CH₃ torsion in 3-cyanotoluene: the A–E splitting

The CH₃ group of 3-cyanotoluene (SMILES Cc1cccc(C#N)c1) turns about its C–C bond. In cm⁻¹, on 2π-periodic functions,

H = −5.38 d²/dφ² + V, V = 15(1 − cos 3φ)/2 − 14(1 − cos 6φ)/2.

V was fitted to MP2/def2-TZVP energies along a relaxed scan, and F = 5.38 comes from the reduced moment of inertia; the rounded numbers define H.

H mixes the waves exp(imφ) only within a class of m modulo 3. Let E_A and E_E be the lowest levels for m ≡ 0 and m ≡ 1, and bound δ = E_E − E_A. All claims are about this model, not about experiment.

Bounds, including derived ones and any figure marked "at least", are rounded outwards (lower ones down, upper ones up). Widths and ratios come from the printed numbers.

With c = cos 3φ, V = −6.5 − 7.5c + 14c² ≥ −7.6. The positive function exp(bc) has local energy Hψ/ψ = V + 48.42(bc − b²(1 − c²)). At b = 0.07 that is −6.737258 − 4.1106c + 14.23726c², least at c = 0.144, so by Barta's inequality both levels are at least −7.04.

In plane waves the diagonal is 5.38m² + 0.5, and m is coupled to m ± 3 by −3.75 and to m ± 6 by 3.5. For E_E keep the 3 waves m = −2, 1, 4, whose diagonal entries are 22.02, 5.88, 86.58. The lowest eigenvector of this block is about (0.207, 0.978, 0.036), and gives E_E ≤ 4.947.

Since V ≥ −7.6 and E_E ≤ 5, on the omitted waves H − E_E is at least the diagonal matrix 5.38m² − 12.6, which is 121.9 at m = −5, 251.02 at m = 7, 331.72 at m = −8 and 525.4 at m = 10, and larger beyond. Eliminating them (a Schur complement) therefore takes at most Σₘ H_am H_mb/(5.38m² − 12.6) from the block, as a matrix in a and b. The corners lose 3.75²/121.9 + 3.5²/331.72 = 0.15229 at m = −2 and 3.75²/251.02 + 3.5²/525.4 = 0.079337 at m = 4; the off-diagonal entries beside them lose −0.108 and −0.0523, and the diagonal loses 0.149 at m = 1. With 4.843 subtracted from its diagonal, the lowered block has the positive pivots 17.02, 0.1085, 0.76. So E_E ≥ 4.843.

Keeping more waves of least |m| in each class gives:

waves | E_A | E_E | δ | width/final δ | time
1 | [−0.33, 0.50] | [3.7, 5.9] | [3.2, 6.3] | 0.62 | 4 ms
3 | [−0.148, −0.036] | [4.843, 4.947] | [4.87, 5.10] | 0.046 | 8 ms
5 | [−0.14322, −0.14276] | [4.8486, 4.8506] | [4.9913, 4.9939] | 0.00052 | 20 ms
7 | [−0.143203, −0.143194] | [4.848706, 4.848716] | [4.991900, 4.991919] | 3.8×10⁻⁶ | 30 ms

Barta's bound misses E_A by 6.9, or 1.4 times δ, and the Schur bound overtakes it with 1 wave. The two levels' brackets separate with 1 wave. For 3-cyanotoluene the splitting is 149.65 to 149.66 GHz, 0.928 of the free rotor's value 5.38 cm⁻¹.

Changing one thing at a time:

change | waves | E_A | δ | lower end/4.991900
CD₃ (F = 2.73) | 7 | [−0.64952, −0.64946] | [2.156, 2.157] | 0.432
CT₃ (F = 1.85) | 9 | [−1.0448, −1.0447] | [1.214, 1.215] | 0.243
cos 6φ term dropped | 5 | [6.9251, 6.9252] | [4.95689, 4.95690] | 0.993
coefficient 15 lowered to 13 | 7 | [−1.0154, −1.0153] | [5.079, 5.080] | 1.02
coefficient 15 raised to 17 | 7 | [0.71136, 0.71138] | [4.896, 4.897] | 0.981

Second-order perturbation theory in the coupling 3.75 gives 5.38 − (3.75²/5.38)(1/3 + 1/15 − 2/9) = 4.9153 without the term in cos 6φ, which is too low by at least 0.041.

Gaps and ratios use the printed bounds unless stated. Intermediate decimals and uncertified values are each rounded from full precision. The final splitting is the row with 7 waves.